Weighted clusters for a compass-type model on the bond-decorated face-centred cubic lattice, K = (1, 1)

Spins 1/2 with Pauli matrices σ = (X, Y, Z) sit on the infinite face-centred cubic lattice with an extra site on every bond. Its 3D cell has seven sites (A, B1 to B3, C1 to C3), and B3(−1,0,−1) is B3 shifted by (−1,0,−1) cells. Each cell's twelve bonds form two symmetry classes:
class 1, K₁ = 1: x-bonds A–B1, A–B2, A–B3(−1,0,−1); y-bonds A–B1(−1,1,0), A–B2(0,−1,−1), A–B3 (making sheets)
class 2, K₂ = 1: x-bonds A–C1(0,0,1), A–C2(−1,0,0), A–C3; y-bonds A–C1, A–C2, A–C3(0,1,0) (making a connected net)
H = Σ K σᵞᵢσᵞⱼ counts each bond once. Here γ is the bond's own axis. Bound the ground-state energy per site, e.

Bounds are rounded outwards (lower ones down, upper ones up). Gaps and percentages come from the printed numbers.

Let k₁, k₂ be the means of ⟨σᵞσᵞ⟩ over each class. Then e = (6/7)k₁ + (6/7)k₂. A symmetry that permutes the bonds' axes permutes X, Y and Z with them, by a rotation that includes time reversal if the permutation is odd. A site's half of its bonds splits by axis into anticommuting sums, with norms (3, 3) at A, (0.5, 0.5) at B1 and (0.5, 0.5) at C1. Their squares add, so e ≥ −(1/7)√(3² + 3²) − (3/7)√(0.5² + 0.5²) − (3/7)√(0.5² + 0.5²) ≥ −1.2122.

Any state bounds e from above. These repeat a unit along the given cell vectors, perhaps with commuting or disjoint gates on top, so that interval arithmetic can evaluate them on the infinite lattice.
optimized unit | repeated by | e ≤
seven unentangled spins | (1,0,0) (0,1,0) (0,0,1) | −0.8571
seven spins with 12 commuting gates exp(−iθSᶻSᶻ), one a bond, in local axes | (1,0,0) (0,1,0) (0,0,1) | −0.9200
one 14-site cluster | (1,0,0) (0,1,2) (0,1,0) | −0.9030
one 14-site cluster joined by two 4-site gates | (1,1,0) (1,0,1) (0,1,1) | −0.9238

For Anderson's cluster bound, spread one cell's total couplings, 6 for k₁ and 6 for k₂, over the matching terms in a cluster, to make an operator W. Averaged over its symmetry copies, ⟨W⟩ = 7e in the ground state, so e ≥ λ/7 for its lowest eigenvalue λ. The weights can be tuned, and other terms added with weights that cancel over equivalent places, since neither changes that average. These are five of 46 clusters tried with tuned weights, each the best trade-off of bound and simplicity in its size range, except IV, picked as a weaker contrast:
I, B1 with its two neighbours and two further sites: B1, A, A(1,−1,0), C2, C2(0,−1,0)
II, C1 with its two neighbours and four further sites: C1, A, A(0,0,−1), B2(0,0,−1), B2(0,−1,−1), B3(0,0,−1), B3(−1,0,−1)
III, a hexagon with three of its 30 neighbours: A, C1, A(0,0,−1), B3(0,0,−1), A(1,0,0), C2, B1(0,1,0), B2(0,0,−1), C3(0,1,0)
IV, a class-1 hexagon with three of its 30 neighbours: A, B1, A(1,−1,0), B2(1,−1,0), A(1,0,1), B3, C2, C3(1,0,0), C1(1,0,1)
V, a hexagon with five of its 30 neighbours: A, C1, A(0,0,−1), B3(0,0,−1), A(1,0,0), C2, B1(0,1,0), B2(0,0,−1), C3(0,1,0), B1(0,0,−1), B1

The table has certified lower bounds on e, with the number of free weights in brackets. The gap is from a row's best bound to the best trial state's energy, relative to that energy's magnitude, 0.9238.
cluster | sites | bonds by class | equal weights | tuned weights | added pair terms | added four-site terms | gap | seconds
I | 5 | 2+2 | −1.1709 | none free | none free | none free | 27% | <0.1
II | 7 | 4+2 | −1.1510 | −1.1200 (1) | −1.1200 (6) | none free | 21% | 0.1
III | 9 | 4+5 | −1.2066 | −1.1128 (7) | −1.1089 (71) | not run | 20% | 2
IV | 9 | 6+3 | −1.3390 | −1.2038 (1) | −1.2038 (4) | not run | 30% | 0.2
V | 11 | 6+5 | −1.1777 | −1.0885 (9) | −1.0857 (92) | not run | 18% | 18
On V, tuned weights close 35% of the gap from −1.1777 and added pair terms 1.1%. The 7 sites of II beat the 9 of IV by 0.0838.

Number the sites of V from 1 to 11. Each row's terms share its weight evenly.
for | terms | equal weight | mean in a ground state of that W | tuned weight
k₁ | 1–11 | 1 | −0.372 | 1.78
k₁ | 3–4 | 1 | −0.284 | 1.61
k₁ | 3–8 | 1 | −0.955 | 0.23
k₁ | 3–10 | 1 | −0.955 | 0.23
k₁ | 4–5 | 1 | −0.766 | 1.12
k₁ | 5–7 | 1 | −0.563 | 1.03
k₂ | 1–2 | 1.2 | −0.665 | 1.56
k₂ | 1–6 | 1.2 | −0.720 | 1.31
k₂ | 1–9 | 1.2 | −0.911 | 0.48
k₂ | 2–3 | 1.2 | −0.706 | 1.52
k₂ | 5–6 | 1.2 | −0.622 | 1.13
Equal weights let k₁ be −0.955 on 3–8 but −0.284 on the equivalent 3–4. Tuning gives these two terms the weights 0.23 and 1.6, and both means become −0.632 in a mixture of the tuned W's lowest states. With these rounded weights, interval Cholesky factorization proves W ≥ −7.6194, so e ≥ −1.0885.

That optimum still tells apart operators that the lattice makes equivalent. Added terms equalize the set below, the best of up to four tried, using two of the 83 further free weights.
added terms | mean beforehand | weight
X₂X₈ | 0.579 | 0.36
X₄X₆ | 0.540 | 0.04
X₇X₉ | −0.107 | −0.4
The eleven earlier weights are now 1.69, 1.48, 0.46, 0.07, 1.07, 1.23, 1.18, 1.38, 0.69, 1.43, 1.32. With this rounding, W ≥ −7.6020, so e ≥ −1.0860, a gain of 0.0025. The table's −1.0857 comes from a separate certificate, with all 92 free weights tuned to seven decimals.

The best lower bound is the table's entry for V with added pair terms, whose certificate isn't printed. So −1.0857 ≤ e ≤ −0.9238, which is 0.0667 to 0.2286 below the unentangled state's −0.8571.
uncertified mean | optimum of cluster V | best trial state | difference × coefficient in e
k₁ | −0.6249 | −0.5460 | 0.0676
k₂ | −0.6417 | −0.5318 | 0.0942
The last column adds up to 0.1618, which differs from cluster V's gap of 0.1619 owing to rounding.

Retuning cluster V, without added terms, at other values of K₂ gives these bounds, beside its uncertified means:
K₂ | e ≥ | k₁ | k₂
0.25 | −0.6924 | −0.66 | −0.58
0.5 | −0.8204 | −0.65 | −0.61
0.75 | −0.9530 | −0.64 | −0.63
1.25 | −1.2261 | −0.62 | −0.65
1.5 | −1.3654 | −0.61 | −0.65
2 | −1.6482 | −0.59 | −0.67
Used as a trial state at another K₂, the original ground state has energy e + ((6/7)k₂)(K₂ − 1), which can't be below that row's bound. Since e ≤ −0.9238, K₂ = 2 gives k₂ ≥ (−1.6482 + 0.9238)/(6/7) ≥ −0.846 and K₂ = 0.25 gives k₂ ≤ (−0.6924 + 0.9238)/(−9/14) ≤ −0.359.